Sharing out the kinetic energy in H₈⁷⁺ as a bicapped trigonal antiprism

Nuclei 1–3 (charge 1) are at height z = 0.25, 0.3 from the z axis, at azimuths 0°, 120° and 240°; nuclei 4–6 (charge 1) are at height z = −0.25, 0.3 from the z axis, at azimuths 60°, 180° and 300°; nucleus 7 (charge 1) is at (0,0,0.85); nucleus 8 (charge 1) is at (0,0,−0.85). They are held fixed. An electron in ℝ³, at distances r₁, …, r₈ from them, has H = −½Δ − 1/r₁ − … − 1/r₈ in atomic units. How well do fragments of fewer than 8 nuclei bound its ground energy E from below?

Bounds are rounded outwards (lower ones down, upper ones up). Gaps, and the percentages of them closed, come from the printed bounds.

The point group D₃d makes the sites within {1–6} and {7,8} equivalent. The distances are
site | to 1 | to 2 | to 3 | to 4 | to 5 | to 6 | to 7 | to 8
1 | 0 | 0.520 | 0.520 | 0.583 | 0.781 | 0.583 | 0.671 | 1.14
7 | 0.671 | 0.671 | 0.671 | 1.14 | 1.14 | 1.14 | 0 | 1.7

If H is an average of Hamiltonians with charges on fewer sites, E is at least the average of their ground energies, since H's ground state is a trial state for each of these fragments. If each fragment's weight is shared among its images under D₃d, it's enough to match the total charges 6 on {1–6} and 2 on {7,8}. Single atoms do best with charge 8 each and the weights 3/4 and 1/4, which gives E ≥ −32. For more sites, a search with linear programs picks weights, and charges in steps of 0.5. Beyond pairs it skips some sets of sites, favouring the most spread out. Pairs are certified in spheroidal coordinates, larger fragments by Birman–Schwinger.

With nearest-neighbour pairs:
−½Δ − 4/r₁ − 4/r₂ (sites 0.520 apart) ≥ −17.34, weight 1/2
−½Δ − 4/r₁ − 4/r₇ (sites 0.671 apart) ≥ −15.38, weight 1/2
The charges add up: (1/2)(8) + (1/2)(4) = 6 on {1–6}; (1/2)(4) = 2 on {7,8}. So E ≥ −(1/2)(17.34) − (1/2)(15.38) ≥ −16.36.

With all pairs:
−½Δ − 4/r₁ − 4/r₅ (sites 0.781 apart) ≥ −14.30, weight 1/2
−½Δ − 4/r₁ − 4/r₈ (sites 1.14 apart) ≥ −12.04, weight 1/2
The charges add up: (1/2)(8) + (1/2)(4) = 6 on {1–6}; (1/2)(4) = 2 on {7,8}. So E ≥ −(1/2)(14.30) − (1/2)(12.04) ≥ −13.17.

With triples:
−½Δ − 2.5/r₁ − 3/r₅ − 2/r₇ (sites 0.781, 0.671, 1.14 apart) ≥ −10.59, weight 1/2
−½Δ − 3/r₁ − 3.5/r₅ − 2/r₇ ≥ −12.91, weight 1/2
The charges add up: (1/2)(5.5) + (1/2)(6.5) = 6 on {1–6}; (1/2)(2) + (1/2)(2) = 2 on {7,8}. So E ≥ −(1/2)(10.59) − (1/2)(12.91) ≥ −11.75.

With quadruples:
−½Δ − 2.5/r₁ − 1.5/r₂ − 2/r₅ − 2/r₈ (sites 0.520, 0.781, 1.14, 0.583, 1.14, 0.671 apart) ≥ −11.26, weight 1
Its images average to H, so E ≥ −11.26.

All 8 nuclei together, with 16 Sturmian shells each, give −10.7783 ≤ E ≤ −10.7766 in 2.8 s. Gaps are measured from −10.7766.
fragments | site sets tried | lower | gap/(−E) | previous gap closed | added time
atoms | 2 | −32 | 197% | – | –
nearest-neighbour pairs | 2 | −16.36 | 52% | 74% | 0.2 s
all pairs | 6 | −13.17 | 22% | 57% | 0.4 s
triples | 4 | −11.75 | 9.0% | 59% | 22 s
quadruples | 4 | −11.26 | 4.5% | 50% | 16 s

By weight, the chosen pairs are 0.961 apart, against 0.769 over all 28 pairs. Searching again without one pair and its equivalents takes −13.17 to −14.24 for {1,5} and −13.34 for {1,8}. The pair bound lets each fragment choose its own state, with these uncertified moments:
state | ⟨−½Δ⟩ | ⟨1/r⟩ at 1–6 | ⟨1/r⟩ at 7,8
{1,5}, charges 4, 4 | 7.47 | 2.72 | –
{1,8}, charges 4, 4 | 6.99 | 2.38 | 2.38
all 8 | 3.6 | 1.99 | 1.20
On average they pay 7.23 of kinetic energy for 20.4 of attraction, where the real state pays 3.6 for 14.4.